Three proposed lower bounds for one electron and charges 1 and 1/4 at R = 4.2

In atomic units and in the continuum, h = −∇²/2 − 1/r₁ − 1/(4r₂), with the centres fixed 4.2 apart. E is its lowest level.
Test these claims.
(a) Each centre binds the electron by at most its own 1s energy, so E ≥ −1/2 − 1/32.
(b) Give the centres 3/4 and 1/4 of the kinetic energy: E ≥ −(1/2)/(3/4) − (1/32)/(1/4).
(c) By Teller's theorem the total energy, with the repulsion (1/4)/4.2, is at least that of the separated parts, so E ≥ −1/2 − (1/4)/4.2.

Final and intermediate bounds are rounded outwards (lower ones down, upper ones up), with their coefficients and those of P rounded in the safe direction. Gaps come from the printed bounds.

1. A bound that holds. Put ξ = (r₁ + r₂)/4.2, η = (r₂ − r₁)/4.2, x = (1 − η)/2 and ψ = (ξ + c)^σ·e^(βη − pξ)P(x), with σ = 5.25/(2p) − 1. Then hψ/ψ + 2p²/4.2² = (GP/P − f)/(2r₁r₂), where y = 1/(ξ + c),
f = σ[2pc + σ + 1 − 2(p(c² − 1) + cσ)y + (σ − 1)(c² − 1)y²] and GP = x(1 − x)(4(p² − β²)P + 4βP′ − P″) + (1 − 2x)((2β − 3.15)P − P′).
By Barta's inequality, P > 0 and GP ≥ P·max f prove that h is at least −2p²/R², with R the distance between the centres. P comes from the power series, and a polynomial is nonnegative on [0, 1] if its coefficients' running sums are.
At p = 2.23, σ = 5.25/4.46 − 1 ≈ 0.17713, and c = 0.96 gives f ≤ 0.967 + 0.002y + 0.012y² ≤ 0.972 for 0 < y ≤ 1/1.96.
With β = 1.6, P = 1 − 0.93x + 0.65x² − 0.11x³ + 0.22x⁴ has GP − 0.972P = 0.008 − 0.00294x + 0.028112x² + 0.013948x³ + 4.616944x⁴ − 2.468972x⁵ − 2.123352x⁶, with running sums 0.008, 0.00506, 0.033172, 0.04712, 4.664064, 2.195092, 0.07174.
So E ≥ −2·2.23²/4.2² ≥ −0.5639.

2. A trial state. Take e^(−2.15ξ)Y with Y = 1 + 1.8η + 2η² + 1.8η³ + 0.8η⁴. The volume element is (ξ² − η²)dξ dη. So for charges Z₁ and Z₂ and a decay rate w in ξ, ⟨h⟩ = 2⟨w²(ξ² − 1) + (1 − η²)Y′²/Y² − R(Z₁ + Z₂)ξ − R(Z₁ − Z₂)η⟩/(R²⟨ξ² − η²⟩), with separate averages over ξ and η. The weight e^(−4.3ξ) on ξ > 1 gives ⟨ξ⟩ = 53/43 and ⟨ξ²⟩ = 2909/1849. Also
Y² = 1 + 3.6η + 7.24η² + 10.8η³ + 12.08η⁴ + 10.08η⁵ + 6.44η⁶ + 2.88η⁷ + 0.64η⁸ and (1 − η²)Y′² = 3.24 + 14.4η + 32.2η² + 40.32η³ + 19.32η⁴ − 20.16η⁵ − 44.52η⁶ − 34.56η⁷ − 10.24η⁸.
The weight Y² has mean 7673/1125 on |η| < 1, and gives ⟨η⟩ = 5760/7673, ⟨η²⟩ ≈ 0.62764 and ⟨(1 − η²)Y′²/Y²⟩ = 11632/7673. So
⟨h⟩ ≈ 2(2.15²·0.5733 + 1.5160 − 5.25·1.2326 − 3.15·0.75068)/(4.2²(1.5733 − 0.62764)), and ⟨h⟩ ≤ −0.5598.

3. The claims.
(a) comes to −0.5313 (rounded down), and is false: the trial state lies at least 0.0285 below it. Each 1s energy uses the whole kinetic energy, and h has it only once.
(b) comes to −0.7917 (rounded down), and is sound. The best share for the first is 4/5, which gives −25/32.
(c) comes to −0.5596 (rounded down), and is false: the trial state lies at least 0.0002 below it. Teller's theorem is about the Thomas–Fermi functional, not the Schrödinger equation.

Result: −0.5639 ≤ E ≤ −0.5598. Relative to the trial state's total binding, 0.5598, the gaps are 0.73% (local energy) and 41.4% (claim (b)).